Rydberg blockade on a 19-site patch of the honeycomb lattice, at detuning Δ = 0.5

19 atoms sit on a triangular grid of spacing 1 (dots are empty):
   1   2   .   .   .
 3   .   4   .   .   .
   5   6   .   7   8
 .   .   9  10   .  11
  12  13   .  14  15
16   .  17   .   .   .
  18  19   .   .   .
A radius of 2.3 blockades 66 pairs. No such pair may be doubly excited. In units of half the Rabi frequency, H = −Σ σˣᵢ − Δk on the allowed configurations, where k counts excited atoms and Δ = 0.5. Bound the lowest energy E₀.

Bounds, including those on Hψ/ψ, ⟨k⟩ and the cliques' levels, are rounded outwards (lower ones down, upper ones up). Widths come from the printed bounds.

Keeping the blockade only inside the cliques {1…6}, {7,8,10,11,14,15}, {9}, {12,13,16,17,18,19} enlarges the space, which can only lower the energy. Each clique is then a superatom whose drive grows as √size, with lowest level −(0.5 + √(0.25 + 4×6))/2 > −2.713 and −(0.5 + √(0.25 + 4×1))/2 > −1.281, so E₀ ≥ −3×2.713 − 1.281 = −9.42.

Off-diagonal elements are ≤ 0, so E₀ ≥ min Hψ/ψ for any ψ > 0 (Barta). The N(k) configurations with k excitations leave at most F(k) atoms free to be excited. Take ψ = 0.51ᵏ. Then Hψ/ψ (last column) is lowest for an excited set that leaves the most free:
k | N | such a set | its free atoms | F | −k/0.51 − 0.5k − 0.51F ≥
0 | 1 | {} | {1…19} | 19 | −9.69
1 | 19 | {1} | {7…19} | 13 | −9.1
2 | 105 | {1,8} | {9,12,13,16,17,18,19} | 7 | −8.5
3 | 182 | {1,8,9} | {16,18,19} | 3 | −8.92
4 | 27 | {1,8,9,16} | {} | 0 | −9.85
So this ψ gives E₀ ≥ −9.85. From above, ψ = 0.45ᵏ weights the rows by N×0.2025ᵏ ≈ 1, 3.85, 4.31, 1.51, 0.0454. The unrounded weights give ⟨k⟩ ≥ 1.603, so E₀ ≤ −(0.5 + 2/0.45)⟨k⟩ ≤ −7.92.

Now let ψ be any function of k. Barta gives E₀ ≥ −8.89 if every ratio r(k) = ψ(k+1)/ψ(k) has F(k)r(k) ≤ 8.89 − 0.5k − k/r(k−1). Rounding each down:
  r(0) = 8.89/19 → 0.4678
  r(1) = (8.89 − 0.5 − 1/0.4678)/13 → 0.4809
  r(2) = (8.89 − 1 − 2/0.4809)/7 → 0.533
  r(3) = (8.89 − 1.5 − 3/0.533)/3 → 0.5871
and finally 8.89 − 2 − 4/0.5871 ≈ 0.077 ≥ 0. This is a tridiagonal eigenproblem with squared off-diagonals (k+1)F(k) = 19, 26, 21, 12. Rayleigh's upper bound replaces F(k) by its mean (k+1)N(k+1)/N(k), giving 19, 2²×105/19 ≈ 22.1, 3²×182/105 ≈ 15.6, 4²×27/182 ≈ 2.37.

Or each excited atom brings its own factor:
atoms | neighbours | factor | true occupation ≈
1, 2, 3, 8, 11, 15, 16, 18, 19 | 1: {2…6} | 0.52 | 0.14
4, 5, 7, 12, 14, 17 | 4: {1,2,3,5,6,7,9,10} | 0.4 | 0.05
9 | 9: {4,5,6,7,10,12,13,14,17} | 0.84 | 0.18
6, 10, 13 | 6: {1…5,7,9,10,12,13} | 0.33 | 0.03
Of the 334 configurations, none is worse than the first of these three:
  {4,12,14} excited, none free: −1.5 − 3/0.4 ≥ −9.000
  {1,8,9,16} excited, none free: −2 − 3/0.52 − 1/0.84 ≥ −8.960
  {1,10,12} excited, none free: −1.5 − 1/0.52 − 1/0.33 − 1/0.4 ≥ −8.954
So E₀ ≥ −9.000, against −9.85 with one factor.

Barta's and Rayleigh's bounds, each optimized separately, with parameters counted after symmetry and widths relative to the 6.1148 that driving provably gains below −2:
  ψ(k), from the two tridiagonal eigenvalues (4 parameters): [−8.8848, −7.9486], 15%
  a factor per excited atom (4 parameters): [−8.9405, −8.0913], 14%
  × a function of k (7 parameters): [−8.3944, −8.0991], 4.8%
  × a factor per free atom (10 parameters): [−8.1514, −8.1144], 0.61%
  × pair factors at distance 2 in the blockade graph (15 parameters): [−8.1384, −8.1145], 0.39%
  eigenvector (all 334 configurations): [−8.1149, −8.1148]

Eigenvectors also give E₀ ≥ −7.6852 at Δ = 0.25 and −8.5782 at 0.75. By concavity in Δ, the ground state's ⟨k⟩ lies between 4(8.1148 − 7.6852) = 1.7184 and 4(8.5782 − 8.1148) = 1.8536.